Three proposed lower bounds for one electron and charges 3/4 and 1/4 at R = 5.6

In atomic units and in the continuum, h = −∇²/2 − 3/(4r₁) − 1/(4r₂), with the centres fixed 5.6 apart. E is its lowest level.
Test these claims.
(a) The 1s orbital of the first centre is that atom's exact ground state, so perturbing it to first order gives E ≥ −9/32 − (1/4)·(1 − 5.2·e^(−8.4))/5.6.
(b) Give the centres 3/5 and 2/5 of the kinetic energy: E ≥ −(9/32)/(3/5) − (1/32)/(2/5).
(c) exp(−3r₁/4 − r₂/4) has the local energy −5/16 − (3/16)·cos θ, with θ the angle at the electron. Where r₁ = r₂ = 5.6, θ = 60°, and the electron is mostly closer, so E ≥ −5/16 − 3/32.

Final and intermediate bounds are rounded outwards (lower ones down, upper ones up) unless marked otherwise, with their coefficients and those of P rounded in the safe direction. Gaps come from the printed bounds.

1. A bound that holds. Put ξ = (r₁ + r₂)/5.6, η = (r₂ − r₁)/5.6, x = (1 − η)/2 and ψ = (ξ + c)^σ·e^(βη − pξ)P(x), with σ = 5.6/(2p) − 1. Then hψ/ψ + 2p²/5.6² = (GP/P − f)/(2r₁r₂), where y = 1/(ξ + c),
f = σ[2pc + σ + 1 − 2(p(c² − 1) + cσ)y + (σ − 1)(c² − 1)y²] and GP = x(1 − x)(4(p² − β²)P + 4βP′ − P″) + (1 − 2x)((2β − 2.8)P − P′).
By Barta's inequality, P > 0 and GP ≥ P·max f prove that h is at least −2p²/R², with R the distance between the centres. P comes from the power series, and a polynomial is nonnegative on [0, 1] if its coefficients' running sums are.
At p = 2.28, σ = 5.6/4.56 − 1 ≈ 0.22807, and c = 0.96 gives f ≤ 1.279 − 0.018y + 0.014y² ≤ 1.279 for 0 < y ≤ 1/1.96.
With β = 1.6, P = 1 − 0.88x + 0.78x² + 0.05x³ + 0.52x⁴ has GP − 1.279P = 0.001 + 0.01512x + 0.023612x² + 0.107026x³ + 14.550792x⁴ − 8.767808x⁵ − 5.487872x⁶, with running sums 0.001, 0.01612, 0.039732, 0.146758, 14.69755, 5.929742, 0.44187.
So E ≥ −2·2.28²/5.6² = −3249/9800 ≥ −0.3316.

2. A trial state. Take e^(−2.16ξ)Y with Y = 1 + 1.8η + 2η² + 1.7η³ + 0.8η⁴. The volume element is (ξ² − η²)dξ dη. So for charges Z₁ and Z₂ and a decay rate w in ξ, ⟨h⟩ = 2⟨w²(ξ² − 1) + (1 − η²)Y′²/Y² − R(Z₁ + Z₂)ξ − R(Z₁ − Z₂)η⟩/(R²⟨ξ² − η²⟩), with separate averages over ξ and η. The weight e^(−4.32ξ) on ξ > 1 gives ⟨ξ⟩ = 133/108 and ⟨ξ²⟩ = 9157/5832. Also
Y² = 1 + 3.6η + 7.24η² + 10.6η³ + 11.72η⁴ + 9.68η⁵ + 6.09η⁶ + 2.72η⁷ + 0.64η⁸ and (1 − η²)Y′² = 3.24 + 14.4η + 31.12η² + 37.92η³ + 17.25η⁴ − 19.68η⁵ − 41.37η⁶ − 32.64η⁷ − 10.24η⁸.
The weight Y² has mean 30143/4500 on |η| < 1, and gives ⟨η⟩ ≈ 0.74720, ⟨η²⟩ ≈ 0.62559 and ⟨(1 − η²)Y′²/Y²⟩ = 45070/30143. So
⟨h⟩ ≈ 2(2.16²·0.5701 + 1.4952 − 5.6·1.2315 − 2.8·0.74720)/(5.6²(1.5701 − 0.62559)), and ⟨h⟩ ≤ −0.3263.

3. The claims.
(a) comes to −0.3259 (rounded down), and is false: the trial state lies at least 0.0004 below it. E is concave in the second charge, so its tangent is an upper bound.
(b) comes to −0.5469 (rounded down), and is sound. The best share for the first is 3/4, which gives −1/2.
(c) comes to −0.4062 (rounded up). That's true, as E ≥ −0.3316, but the argument fails. Barta's bound needs the least local energy anywhere, however unlikely the place. On the axis beyond either centre θ = 0, which gives −1/2.

Result: −0.3316 ≤ E ≤ −0.3263. Relative to the trial state's total binding, 0.3263, the gaps are 1.6% (local energy) and 67.6% (claim (b)).